Freezing one spin at a time: a lower bound for a C₁₄H₁₄ dianion with one hexagon in the Hubbard model

The neutral parent is C₁₄H₁₄, with the SMILES [CH2]C(=C)C(C=C)=Cc1ccc([CH2])cc1. Its 14 carbons, numbered in that order, have one π orbital each, and the 14 bonds are 1–2–3, 4–5–6, 7–8–9–10–11–12, 13–14, 2–4, 4–7, 8–14 and 11–13. The Hamiltonian is H = −t Σ hᵢⱼ + U Σ nᵢ↑nᵢ↓, where hᵢⱼ = Σσ (c†ᵢσ cⱼσ + h.c.) hops along a bond. Here t = 1 and U = 2, so energies are in units of t.

We bound E₀, the lowest energy of this finite lattice model with 16 π electrons, from below using only 14×14 matrices.

Bounds are rounded outwards (lower ones down, upper ones up), unless marked “about”. Gaps and percentages come from the printed numbers.

The Hückel levels are ±2.2556, ±2.0129, ±1.4680, ±1.1831, ±1, ±0.5528 and 0 (twice), so 16 free electrons close a shell below a gap of 0.5528. Minimizing the one-body part and the interaction separately gives about −12.94. From above, the best determinant found, which breaks spin symmetry with |n↑ − n↓| up to 0.43, gives −7.653 and a matrix-product state of bond dimension 200 gives E₀ ≤ −8.571, a correlation energy of 0.918.

Every multiplet has a state with eight electrons of each spin. Write H = H↑ + H↓, where H↑ has the up spins' one-body terms and half of the interaction. The down electrons don't move in H↑ (a Falicov–Kimball model), so its minimum is found by freezing them on eight atoms, raising those by 1, and filling the lowest eight levels. H↓ has the same minimum. There are 3,003 patterns, in 1,355 symmetry classes, and all were bounded in interval arithmetic in 0.1 s. These are the lowest eight and the highest two. A bond is cut if just one of its ends holds a frozen electron.

frozen on | equivalent patterns | bonds cut | moving electrons there | energy ≥
{2, 4, 5, 7, 8, 9, 11, 14} | 1 | 8 | 3.22 | −4.8468
{2, 5, 7, 8, 9, 10, 11, 14} | 2 | 9 | 3.23 | −4.8441
{2, 4, 5, 7, 9, 10, 11, 14} | 2 | 9 | 3.26 | −4.8198
{2, 5, 7, 9, 10, 11, 13, 14} | 1 | 10 | 3.27 | −4.8190
{2, 5, 6, 7, 8, 9, 11, 14} | 1 | 10 | 3.29 | −4.8052
{2, 4, 5, 6, 7, 9, 11, 14} | 1 | 10 | 3.32 | −4.7906
{2, 5, 6, 7, 9, 10, 11, 14} | 2 | 11 | 3.33 | −4.7809
{2, 5, 7, 8, 9, 10, 11, 13} | 2 | 9 | 3.29 | −4.7789
{1, 3, 4, 5, 6, 7, 11, 12} | 1 | 6 | not unique | −3.8431
{1, 2, 3, 4, 5, 6, 7, 12} | 1 | 2 | not unique | −3.8113

With {2, 4, 5, 7, 8, 9, 11, 14} frozen, the filled levels are −1.611, −1.336, −0.805, −0.664, −0.618, −0.124, 0 and 0.312, and the next is 1.281. Before rounding, the filled levels add up to the table's first energy, so E₀ ≥ 2×(−4.8468) = −9.6936. That closes 74% of the distance from −12.94 to the upper bound and leaves 122% of the correlation energy.

Nothing yet makes the frozen and the moving electrons share one density, as the two spins do at Sᶻ = 0 in any multiplet. Adding Σ wᵢ(nᵢ↑ − nᵢ↓) to H↑ and subtracting it from H↓ leaves H unchanged, and keeps the halves mirror images. A moving electron now pays wᵢ and a frozen one −wᵢ. The table gives mean densities per spin and atom for the pattern above, each rounded on its own, and tuned values of w, with w₁ = 0.

equivalent atoms | frozen | moving | trial state | w
1, 3 | 0 | 0.85 | 0.71 | 0
2 | 1 | 0.36 | 0.57 | −0.2
4 | 1 | 0.55 | 0.55 | −0.15
5 | 1 | 0.34 | 0.52 | −0.17
6 | 0 | 0.78 | 0.54 | −0.1
7 | 1 | 0.37 | 0.54 | −0.15
8 | 1 | 0.53 | 0.56 | −0.18
9, 14 | 1 | 0.35 | 0.53 | −0.17
10, 13 | 0 | 0.72 | 0.55 | −0.15
11 | 1 | 0.36 | 0.54 | −0.21
12 | 0 | 0.86 | 0.61 | −0.03

lowest patterns now | bonds cut | filled levels' sum ≥ | Σw over the pattern | energy ≥
{1, 4, 6, 8, 9, 10, 11, 14} | 9 | −5.5579 | −1.13 | −4.4279
{1, 2, 4, 5, 6, 8, 10, 13} | 9 | −5.5278 | −1.1 | −4.4278
{1, 4, 6, 8, 9, 10, 11, 13} | 9 | −5.5373 | −1.11 | −4.4273
{1, 4, 5, 6, 8, 10, 11, 13} | 9 | −5.5369 | −1.11 | −4.4269
{1, 4, 6, 7, 9, 11, 12, 14} | 11 | −5.4069 | −0.98 | −4.4269
{1, 4, 6, 7, 9, 10, 12, 14} | 10 | −5.3468 | −0.92 | −4.4268

So E₀ ≥ 2×(−4.4279) = −8.8558, and the gap shrinks by 75%, to 31% of the correlation energy. For other U and electron numbers N the same steps give:

U | N | a lowest pattern at w = 0 | bonds cut | E₀ ≥ | with tuned w | E₀ ≤ (determinant)
−4 | 16 | {1, 3, 4, 6, 8, 10, 12, 13} | 14 | −41.195 | −40.702 | −38.471
0.5 | 16 | {2, 5, 7, 8, 9, 10, 11, 14} | 9 | −14.959 | −14.696 | −14.602
4 | 16 | {2, 4, 5, 7, 8, 9, 11, 14} | 8 | −3.812 | −2.726 | −0.098
8 | 16 | {2, 4, 5, 7, 8, 9, 11, 14} | 8 | 6.085 | 7.239 | 10.503
16 | 16 | {2, 4, 5, 7, 8, 9, 11, 14} | 8 | 23.482 | 24.340 | 27.539
2 | 14 | {2, 4, 6, 8, 10, 12, 13} | 13 | −12.061 | −12.061 | −10.597
2 | 18 | {2, 4, 5, 8, 9, 10, 11, 13, 14} | 6 | −6.210 | −5.043 | −4.021